Ising model on the stuffed honeycomb lattice, with J₁, J₁′, J₂, J₃, J₃′ and J₄

The infinite stuffed honeycomb lattice consists of the integer points (x, y), of type A where x − y is divisible by 3 and B elsewhere, with metric R² = x² + xy + y². Each site has a spin σ = ±1, and H = Σ J σᵢσⱼ, counting each pair once, with couplings labelled by symmetry class.

class | R² | example | pairs per site
1 | 1 | (0,0) to (1,0), A–B | 2
1′ | 1 | (1,0) to (0,1), B–B | 1
2 | 3 | (2,0) to (0,1), B–B | 2
3 | 4 | (0,0) to (2,0), A–B | 2
3′ | 4 | (−1,0) to (1,0), B–B | 1
4 | 7 | (0,0) to (2,1), A–B | 4

Bound the ground-state energy per site, E₀, for (J₁, J₁′, J₂, J₃, J₃′, J₄) = (6, 1, 4, 1, 3, 1) and (3, −2, 1, 1, 1, −1).

With spatial averages C = ⟨σᵢσⱼ⟩, the energy per site is E = 2J₁C₁ + J₁′C₁′ + 2J₂C₂ + 2J₃C₃ + J₃′C₃′ + 4J₄C₄. An inequality that holds in every state of a small cluster can be averaged over all the cluster's symmetry images. That makes it a linear constraint on these moments in any configuration, periodic or not. Below, a, b, c, … are the values on a cluster's sites, in order, and brackets give the classes of their pairs. Each step adds a constraint that the last optimum violates, and minimizes E again. The steps were picked from a wider search, with the final certificate known.

For (6, 1, 4, 1, 3, 1), E = 12C₁ + C₁′ + 8C₂ + 2C₃ + 3C₃′ + 4C₄. Term by term, E ≥ −30 at the moments (C₁, C₁′, C₂, C₃, C₃′, C₄) = (−1, −1, −1, −1, −1, −1).
On the triangle a (−1,0), b (0,0), c (0,1) [ab, bc in class 1; ac in 2], ⟨(a+b+c)²⟩ = 3 + 4C₁ + 2C₂ ≥ 1, as the sum is odd, so L₁ = 1 + 2C₁ + C₂ ≥ 0. It was −2 at the last optimum; now linear programming gives E ≥ −18 at (0, −1, −1, −1, −1, −1).
On the triangle a (1,−1), b (3,0), c (0,1) [ac in 2; ab, bc in 4], (a+b+c)² ≥ 1 gives L₂ = 1 + C₂ + 2C₄ ≥ 0. It was −2; now E ≥ −14 at (−1, −1, 1, −1, −1, −1).
On (0,0), (2,0), (0,2) [ab, ac in 3; bc in 3′], (a+b+c)² ≥ 1 gives L₃ = 1 + 2C₃ + C₃′ ≥ 0. It was −2; now E ≥ −12 at (−1, −1, 1, 0, −1, −1).
On (0,0), (0,1), (2,1) [ab in 1; bc in 3′; ac in 4], (a+b+c)² ≥ 1 gives L₄ = 1 + C₁ + C₃′ + C₄ ≥ 0. It was −2, but (0, −1, −1, 0, −1, 0) still reaches −12.
On (2,0), (0,1), (1,2) [all pairs in class 2], (a+b+c)² ≥ 1 gives L₅ = 1 + 3C₂ ≥ 0. It was −2; now E ≥ −32/3 at (−1/3, −1, −1/3, −1/3, −1/3, −1/3).
On (1,0), (2,0), (0,1) [ab, ac in 1′; bc in 2], (a+b+c)² ≥ 1 gives L₆ = 1 + 2C₁′ + C₂ ≥ 0. It was −4/3; now E ≥ −10 at (−1/3, −1/3, −1/3, −1/3, −1/3, −1/3).
On a (0,0), b (1,0), c (2,0), d (0,1), e (2,1), f (0,2), g (1,2) [ab, ad in 1; bc, bd, ce, df, eg, fg in 1′; be, bf, cd, cg, dg, ef in 2; ac, af in 3; bg, cf, de in 3′; ae, ag in 4], ⟨(3a+b+c+d+e+f+g)²⟩ = 15 + 12C₁ + 12C₁′ + 12C₂ + 12C₃ + 6C₃′ + 12C₄ ≥ 1, so L₇ = 7 + 6C₁ + 6C₁′ + 6C₂ + 6C₃ + 3C₃′ + 6C₄ ≥ 0. It was −4; now E ≥ −28/3 at (−1/3, 1/3, −1/3, −1/3, −1/3, −1/3).
On a (1,−1), b (0,0), c (1,0), d (2,0), e (0,1) [ab, bc, be in 1; ac, cd, ce in 1′; ad, ae, de in 2; bd in 3], ⟨(a+b−c+d+e)²⟩ = 5 + 2C₁ − 6C₁′ + 6C₂ + 2C₃ ≥ 1, so L₈ = 2 + C₁ − 3C₁′ + 3C₂ + C₃ ≥ 0. It was −2/3; now E ≥ −55/6 at (−1/3, 1/6, −1/3, −1/6, −1/3, −1/3).
On the centred hexagon a (1,0), b (2,0), c (0,1), d (1,1), e (2,1), f (0,2), g (1,2) [ad, bd, cd, de, df, dg in 1; ab, ac, be, cf, eg, fg in 1′; ae, af, bc, bg, cg, ef in 2; ag, bf, ce in 3′], ⟨(a+b+c+3d+e+f+g)²⟩ = 15 + 36C₁ + 12C₁′ + 12C₂ + 6C₃′ ≥ 1, so L₉ = 7 + 18C₁ + 6C₁′ + 6C₂ + 3C₃′ ≥ 0. It was −1; now E ≥ −26/3 at (−1/2, 1/3, 0, −1/2, 0, −1/2).
The certificate is E + 26/3 = L₂ + L₄ + (1/6)L₇ + L₈ + (1/2)L₉, in which no term is negative. From above, a search of periodic cells suggests σ = −1 only at (1,0), (2,0), (0,1), (2,1), (3,1), (0,2), with periods (2,2), (−2,4) (12-site 2×2 cell). Per cell 18 of 24, 4 of 12, 12 of 24, 18 of 24, 6 of 12 and 36 of 48 pairs are antiparallel, which matches the optimum, so E₀ = −26/3.
Relative to the ordering energy (a uniformly random configuration’s energy minus this one’s), 26/3, the gap went 246%, 108%, 62%, 38%, 38%, 23%, 15%, 7.7%, 5.8%, 0, and dropping one constraint reopens it to 6.7% (L₂), 9.6% (L₄), 1.3% (L₇), 7.7% (L₈) or 5.8% (L₉). For general couplings the multipliers are (29J₁ − 10J₁′ − 42J₂ + 37J₃ − 25J₃′ + 42J₄)/8 on L₁, (2J₁′ + 10J₂ + J₃′ + 6J₄ − 5J₁ − 13J₃)/8 on L₂, (3J₁ − 2J₁′ − 6J₂ + 3J₃ + J₃′ + 6J₄)/4 on L₄, (J₁ − 2J₂ + 5J₃ − J₃′ + 2J₄)/12 on L₇, (2J₂ + J₃′ − J₁ − J₃ − 2J₄)/2 on L₈ and (J₁′ + 4J₂ + 2J₃′ − 2J₁ − 4J₃ − 4J₄)/6 on L₉. Varying J₂ alone, the proof holds for 13/4 ≤ J₂ ≤ 4.

For (3, −2, 1, 1, 1, −1), E = 6C₁ − 2C₁′ + 2C₂ + 2C₃ + C₃′ − 4C₄. With L₁ to L₉, E ≥ −11 at (−1, 1, 1, −1, 1, 1).
On (0,0), (2,0), (2,1) [bc in 1′; ab in 3; ac in 4], (a+b−c)² ≥ 1 gives L₁₀ = 1 − C₁′ + C₃ − C₄ ≥ 0. It was −2; now E ≥ −25/3 at (−1, 1, 1, 1, −1/3, 1).
On (−1,0), (0,0), (1,0) [ab, bc in 1; ac in 3′], (a+b+c)² ≥ 1 gives L₁₁ = 1 + 2C₁ + C₃′ ≥ 0. It was −4/3; now E ≥ −7 at (−1, 1, 1, 1, 1, 1).
On (0,0), (1,0), (2,1) [ab in 1; bc in 2; ac in 4], (a+b−c)² ≥ 1 gives L₁₂ = 1 + C₁ − C₂ − C₄ ≥ 0. It was −2, but (−1/3, 1/3, −1/3, 1/3, −1/3, 1) still reaches −7.
On the sites of L₂, (a−b+c)² ≥ 1 gives L₁₃ = 1 + C₂ − 2C₄ ≥ 0. It was −4/3; now E ≥ −6 at (−1/2, 1/2, 0, 0, 0, 1/2).
On a (3,−2), b (0,0), c (2,0), d (0,1), e (1,1) [bd, ce, de in 1; ac, cd in 2; be in a further class 2′, with R² = 3; bc in 3; ab, ae in 4; ad in a further class 5, with R² = 9], ⟨(b+c+d+e−a)²⟩ = 5 + 6C₁ + 2C₃ − 4C₄ + 2C₂′ − 2C₅ ≥ 1, so 2 + 3C₁ + C₃ − 2C₄ + C₂′ − C₅ ≥ 0. On a (1,−2), b (−1,0), c (0,0), d (2,0), e (0,1) [bc, ce in 1; be, de in 2; ac in 2′; ab, cd in 3; ad, ae in 4; bd in 5], ⟨(b+c+d+e−a)²⟩ = 5 + 4C₁ + 4C₂ − 4C₄ − 2C₂′ + 2C₅ ≥ 1, so 2 + 2C₁ + 2C₂ − 2C₄ − C₂′ + C₅ ≥ 0. Adding these two cancels C₂′ and C₅ and leaves L₁₄ = 4 + 5C₁ + 2C₂ + C₃ − 4C₄ ≥ 0. It was −1/2; now E ≥ −17/3 at (−5/9, 5/9, 1/9, −1/9, 1/9, 1/3).
The certificate is E + 17/3 = (1/3)L₈ + L₁₀ + L₁₁ + (1/3)L₁₂ + (2/3)L₁₄. Take σ = −1 only at (0,0), (1,0), (2,0), (0,1), (2,1), (0,2), (1,2), (2,2), (1,4), with periods (3,−3), (3,3) (18-site cell). Per cell 28 of 36, 4 of 18, 16 of 36, 20 of 36, 8 of 18 and 24 of 72 pairs are antiparallel, which matches the optimum, so E₀ = −17/3.
Relative to the ordering energy, 17/3, the gap went 94%, 47%, 24%, 24%, 5.9%, 0, and dropping one constraint reopens it to 5.9% (L₈), 7.8% (L₁₀), 16% (L₁₁), 3.4% (L₁₂) or 5.9% (L₁₄). For general couplings the multipliers are (4J₁ + J₁′ − 2J₂ + 8J₃ − 4J₃′ + 12J₄)/3 on L₁, (2J₂ + J₃′ − J₁ − 4J₁′ − 11J₃ − 6J₄)/9 on L₈, (J₁ + J₁′ − 2J₂ + 11J₃ − J₃′ + 6J₄)/3 on L₁₀, J₃′ on L₁₁, (5J₁ − 7J₁′ − 10J₂ − 17J₃ − 5J₃′ − 6J₄)/9 on L₁₂ and (J₁′ + 4J₂ + 2J₃′ − 2J₁ − 4J₃ − 12J₄)/9 on L₁₄. Varying J₃ alone, the proof holds for 1 ≤ J₃ ≤ 20/17.

The searches whose results were kept took 0.1 s, with candidate clusters and inequalities already listed.